Anticommutation bounds for Ising bonds with mixed axes on a ring of 10 with third-neighbour bonds

With Pauli matrices X, Y, Z on 10 sites, H is the sum of
XᵢXⱼ on i–j = 1–2, 1–10, 2–3, 3–4, 4–5, 5–6, 6–7, 7–8, 8–9, 9–10
ZᵢZⱼ on i–j = 1–4, 1–8, 2–5, 2–9, 3–6, 3–10, 4–7, 5–8, 6–9, 7–10
Bound its lowest eigenvalue E₀.

Bounds, including those on the stars' eigenvalues, are rounded outwards (lower ones down, upper ones up). Percentages come from the printed bounds.

The 20 terms alone give E₀ ≥ −20×1 = −20. If strings P anticommute in pairs, (Σ cP)² = Σ c². Split H into such groups, and add up their minima:
  X₁X₂ + Z₁Z₄ ≥ −√2
  X₁X₁₀ + Z₇Z₁₀ ≥ −√2
  X₂X₃ + Z₃Z₆ ≥ −√2
  X₃X₄ + Z₄Z₇ ≥ −√2
  X₄X₅ + Z₅Z₈ ≥ −√2
  X₅X₆ + Z₂Z₅ ≥ −√2
  X₆X₇ + Z₆Z₉ ≥ −√2
  X₇X₈ + Z₁Z₈ ≥ −√2
  X₈X₉ + Z₂Z₉ ≥ −√2
  X₉X₁₀ + Z₃Z₁₀ ≥ −√2
So E₀ ≥ −10×√2 ≥ −14.143.

Or split H into stars, each with half of each of one site's bonds. Their lowest eigenvalues are at least −1.415 for {1…10}, so E₀ ≥ −14.15.

From above, take a stabilizer state with X₁X₂ = X₁X₁₀ = X₂X₃ = X₃X₄ = X₄X₅ = X₅X₆ = X₆X₇ = X₇X₈ = X₈X₉ = −1. Then X₉X₁₀ = X₁X₂·X₁X₁₀·X₂X₃·X₃X₄·X₄X₅·X₅X₆·X₆X₇·X₇X₈·X₈X₉ = −1. The other 10 terms average 0, as each anticommutes with one of these (Z₁Z₄ with X₁X₂, Z₁Z₈ with X₁X₂, Z₂Z₅ with X₁X₂, Z₂Z₉ with X₁X₂, Z₃Z₆ with X₂X₃, Z₃Z₁₀ with X₁X₁₀, Z₄Z₇ with X₃X₄, Z₅Z₈ with X₄X₅, …). So E₀ ≤ −10×1 = −10.

Diagonalization certifies −11.65143 ≤ E₀ ≤ −11.65142. Relative to that upper bound, the groups are 21% off, the stars 21% and the stabilizer state 14%. A moment bound minimizes ⟨H⟩ requiring only ⟨O†O⟩ ≥ 0, for O in the span of 1 and:
  the 30 single Paulis (15 moments after symmetry): no gain over −20
  the 20 terms, knowing only which anticommute (Lovász): E₀ ≥ −14.143, 21% off
  the terms, with their true products (16 moments): E₀ ≥ −14.143, 21% off
  + all strings on a site or bond (156 moments, 0.1 s): E₀ ≥ −12.115, 4.0% off
  + products of touching terms (217 moments, 0.5 s): E₀ ≥ −11.875, 1.9% off
  + products of any two terms (437 moments, 4 s): E₀ ≥ −11.713, 0.53% off

Uncertified means of each type of term:
term | Lovász | last relaxation | a ground state
XX | −0.707 | −0.586 | −0.583
ZZ | −0.707 | −0.586 | −0.583